Testing a trial state with one node for a sextic single well

A particle on the line has H = −d²/dx² + V with V = 9x⁶ − 2x⁴ + x³/2 (ħ²/2m = 1). E₀ < E₁ < … are its levels. The state ψ = xφ with φ = e^(−3x²/2) has as many nodes as the eigenfunction of E₁, and mean energy C. Prove or refute the claim E₁ ≤ C.

Bounds are rounded outwards (lower ones down, upper ones up), and C is rounded towards E₁. Gaps and percentages come from the rounded numbers as printed.

The variational principle covers the trial state only if it is orthogonal to the exact lowest state. Here ψ′/φ = 1 − 3x². Averaging over the normalized φ², x is Gaussian with mean 0 and variance 1/6, so ⟨x²⟩ = 1/6, ⟨x⁴⟩ = 1/12, ⟨x⁵⟩ = 0, ⟨x⁶⟩ = 5/72 and ⟨x⁸⟩ = 35/432. Then
  norm = ⟨x²⟩ = 1/6
  kinetic = ⟨9x⁴ − 6x² + 1⟩ = 3/4 − 1 + 1 = 3/4
  potential = ⟨9x⁸ − 2x⁶ + x⁵/2⟩ = 35/48 − 5/36 = 85/144
so C = (3/4 + 85/144)/(1/6) = 193/24 > 8.04.

The harmonic potential V₀ = 25x²/4 + 5x/16 has levels eₙ = (5/2)(2n + 1) − 1/256. Since
  V − V₀ + 5721/2048 = (x − 3/4)²[9x²(x + 3/4)² + (65/8)(x + 203/260)² + 41/3120] + 305x²/768 ≥ 0
min–max gives E₁ ≥ 1919/256 − 5721/2048 = 9631/2048.

A second Ritz value is always an upper bound. Take φ = e^(−2x²) and the orthogonal χ = xφ. Matrix elements are taken as (g, Hh) = ∫(g′h′ + Vgh). Averaging over the normalized φ², x is Gaussian with mean 0 and variance 1/8, so ⟨x⟩ = 0, ⟨x²⟩ = 1/8, ⟨x³⟩ = 0, ⟨x⁴⟩ = 3/64, ⟨x⁵⟩ = 0, ⟨x⁶⟩ = 15/512, ⟨x⁷⟩ = 0 and ⟨x⁸⟩ = 105/4096. Then
  (φ, Hφ) = ⟨9x⁶ − 2x⁴ + x³/2 + 16x²⟩ = 135/512 − 3/32 + 2 = 1111/512
  (φ, Hχ) = ⟨9x⁷ − 2x⁵ + x⁴/2 + 16x³ − 4x⟩ = 3/128
  (χ, Hχ) = ⟨9x⁸ − 2x⁶ + x⁵/2 + 16x⁴ − 8x² + 1⟩ = 945/4096 − 15/256 + 3/4 − 1 + 1 = 3777/4096
  ‖χ‖² = ⟨x²⟩ = 1/8
The Ritz values solve (E − 1111/512)(E − 3777/512) = 9/2048, so E₀ ≤ 611/128 − √((1333/512)² + 9/2048) < 2.17 and E₁ ≤ 611/128 + √((1333/512)² + 9/2048) < 7.38. That is less than C, so the claim is true here.

So 4.70 ≤ E₁ ≤ 7.38, a gap of 52% of the spacing E₁ − E₀ (5.16). Numerically (uncertified) E₁ ≈ 6.966. On the same scale the lower bound misses it by 44%, and the upper by 8.0%.